Testing a trial state with one node for a sech-type well in four-dimensional hyperbolic space

(a) A particle in four-dimensional hyperbolic space of curvature −1 has H = −∇² + V with V = −16 sech²r + sech⁴r − 12 sech⁶r (ħ²/2m = 1), where r is the distance from a fixed point. E₀ < E₁ < … are its levels among radial states. Here ∇²ψ = ψ″ + 3ψ′ coth r, with weight sinh³r. Put y = sech²r ∈ (0, 1], so that y′ = −2y tanh r, tanh²r = 1 − y and V = −16y + y² − 12y³. The state ψ = (y − 3/5)φ with φ = sech⁵r has as many nodes as the eigenfunction of E₁, and mean energy C. Prove or refute the claim E₁ ≤ C.
(b) As in (a), with V = −16 sech²r + 2 sech⁴r − 12 sech⁶r (which becomes −16y + 2y² − 12y³).

Bounds are rounded outwards (lower ones down, upper ones up), and C is rounded towards E₁. Gaps and percentages come from the rounded numbers as printed.

(a) The variational principle covers the trial state only if it is orthogonal to the exact lowest state. Here ψ′/φ = (3 − 7y) tanh r. Averaging over the normalized φ², ⟨yⁿ⁺¹⟩/⟨yⁿ⟩ = (2n + 7)/(2n + 11), so ⟨y⟩ = 7/11, ⟨y²⟩ = 63/143, ⟨y³⟩ = 21/65, ⟨y⁴⟩ = 21/85 and ⟨y⁵⟩ = 63/323. Then
  norm = ⟨9/25 − 6y/5 + y²⟩ = 9/25 − 42/55 + 63/143 = 12/325
  kinetic = ⟨9 − 51y + 91y² − 49y³⟩ = 9 − 357/11 + 441/11 − 1029/65 = 576/715
  potential = ⟨−144y/25 + 489y²/25 − 538y³/25 + 77y⁴/5 − 12y⁵⟩ = −1008/275 + 30807/3575 − 11298/1625 + 1617/425 − 756/323 = −238308/444125
so C = (576/715 − 238308/444125)/(12/325) > 7.285.

The Pöschl–Teller potential V₀ = −437y/16 has levels eₙ = 9/4 − (13/4 − 2n)² for n < 13/8, and a continuum from 9/4. Since
  V − V₀ = 181y/16 + y² − 12y³ = y(1 − y)(11 + 12y) + 5y/16 ≥ 0
min–max gives E₁ ≥ 11/16.

A second Ritz value is always an upper bound. Take φ = sech²r and the orthogonal χ = (y − 1/5)φ. Matrix elements are taken as (g, Hh) = ∫(g′h′ + Vgh). Averaging over the normalized φ², ⟨yⁿ⁺¹⟩/⟨yⁿ⟩ = (2n + 1)/(2n + 5), so ⟨y⟩ = 1/5, ⟨y²⟩ = 3/35, ⟨y³⟩ = 1/21, ⟨y⁴⟩ = 1/33 and ⟨y⁵⟩ = 3/143. Then
  (φ, Hφ) = ⟨4 − 20y + y² − 12y³⟩ = 4 − 4 + 3/35 − 4/7 = −17/35
  (φ, Hχ) = ⟨−4/5 + 12y − 121y²/5 + 17y³/5 − 12y⁴⟩ = −4/5 + 12/5 − 363/175 + 17/105 − 4/11 = −3904/5775
  (χ, Hχ) = ⟨4/25 − 4y + 641y²/25 − 822y³/25 + 29y⁴/5 − 12y⁵⟩ = 4/25 − 4/5 + 1923/875 − 274/175 + 29/165 − 36/143 = −4504/53625
  ‖χ‖² = ⟨1/25 − 2y/5 + y²⟩ = 1/25 − 2/25 + 3/35 = 8/175
The Ritz values solve (E + 17/35)(E + 3941/2145) = 1905152/190575, so E₀ ≤ −3488/3003 − √((10147/15015)² + 1905152/190575) < −4.394 and E₁ ≤ −3488/3003 + √((10147/15015)² + 1905152/190575) < 2.072. That is less than C, so the claim is true here.

So 0.687 ≤ E₁ ≤ 2.072, a gap of 21% of the spacing E₁ − E₀ (6.63). Numerically (uncertified) E₁ ≈ 2.0497. On the same scale the lower bound misses it by 21%, and the upper by 0.34%.

(b) Here ψ′/φ = (3 − 7y) tanh r. Averaging over the normalized φ², ⟨yⁿ⁺¹⟩/⟨yⁿ⟩ = (2n + 7)/(2n + 11), so ⟨y⟩ = 7/11, ⟨y²⟩ = 63/143, ⟨y³⟩ = 21/65, ⟨y⁴⟩ = 21/85 and ⟨y⁵⟩ = 63/323. Then
  norm = ⟨9/25 − 6y/5 + y²⟩ = 9/25 − 42/55 + 63/143 = 12/325
  kinetic = ⟨9 − 51y + 91y² − 49y³⟩ = 9 − 357/11 + 441/11 − 1029/65 = 576/715
  potential = ⟨−144y/25 + 498y²/25 − 568y³/25 + 82y⁴/5 − 12y⁵⟩ = −1008/275 + 31374/3575 − 11928/1625 + 1722/425 − 756/323 = −230328/444125
so C = (576/715 − 230328/444125)/(12/325) > 7.772.

Let ξ = P exp(−∫W dr) have one node. States that vanish at ξ's node form a subspace of codimension one, on which Barta's argument works on each side, so E₁ ≥ inf U with U = Hξ/ξ = V + div W − W² + (2WP′ − ∇²P)/P and div W = W′ + 3W coth r. W is chosen to cancel the pole, and primes mean d/dr. Take P = y − 1/2 and W = (2 + y) tanh r. Then
  2WP′ − ∇²P = −6y + 10y² + 4y³ = (12y + 4y²)(y − 1/2)
  V + div W − W² = 2 − 13y + 8y² − 11y³
  U = 2 − y + 12y² − 11y³
  U − 49/25 = 1/25 − y + 12y² − 11y³ = (y − 1/24)²(529/48 − 11y) + (1/16)(y − 1/2)² + 3623/691200 ≥ 0
so E₁ ≥ 49/25 = 1.96.

Take φ = sech²r and the orthogonal χ = (y − 1/5)φ. Averaging over the normalized φ², ⟨yⁿ⁺¹⟩/⟨yⁿ⟩ = (2n + 1)/(2n + 5), so ⟨y⟩ = 1/5, ⟨y²⟩ = 3/35, ⟨y³⟩ = 1/21, ⟨y⁴⟩ = 1/33 and ⟨y⁵⟩ = 3/143. Then
  (φ, Hφ) = ⟨4 − 20y + 2y² − 12y³⟩ = 4 − 4 + 6/35 − 4/7 = −2/5
  (φ, Hχ) = ⟨−4/5 + 12y − 122y²/5 + 22y³/5 − 12y⁴⟩ = −4/5 + 12/5 − 366/175 + 22/105 − 4/11 = −3728/5775
  (χ, Hχ) = ⟨4/25 − 4y + 642y²/25 − 832y³/25 + 34y⁴/5 − 12y⁵⟩ = 4/25 − 4/5 + 1926/875 − 832/525 + 34/165 − 36/143 = −8672/125125
  ‖χ‖² = ⟨1/25 − 2y/5 + y²⟩ = 1/25 − 2/25 + 3/35 = 8/175
The Ritz values solve (E + 2/5)(E + 1084/715) = 1737248/190575, so E₀ ≤ −137/143 − √((399/715)² + 1737248/190575) < −4.028 and E₁ ≤ −137/143 + √((399/715)² + 1737248/190575) < 2.113. That is less than C, so the claim is true here.

So 1.960 ≤ E₁ ≤ 2.113, a gap of 2.4% of the spacing E₁ − E₀ (6.26). Numerically (uncertified) E₁ ≈ 2.0935. On the same scale the lower bound misses it by 2.1%, and the upper by 0.31%.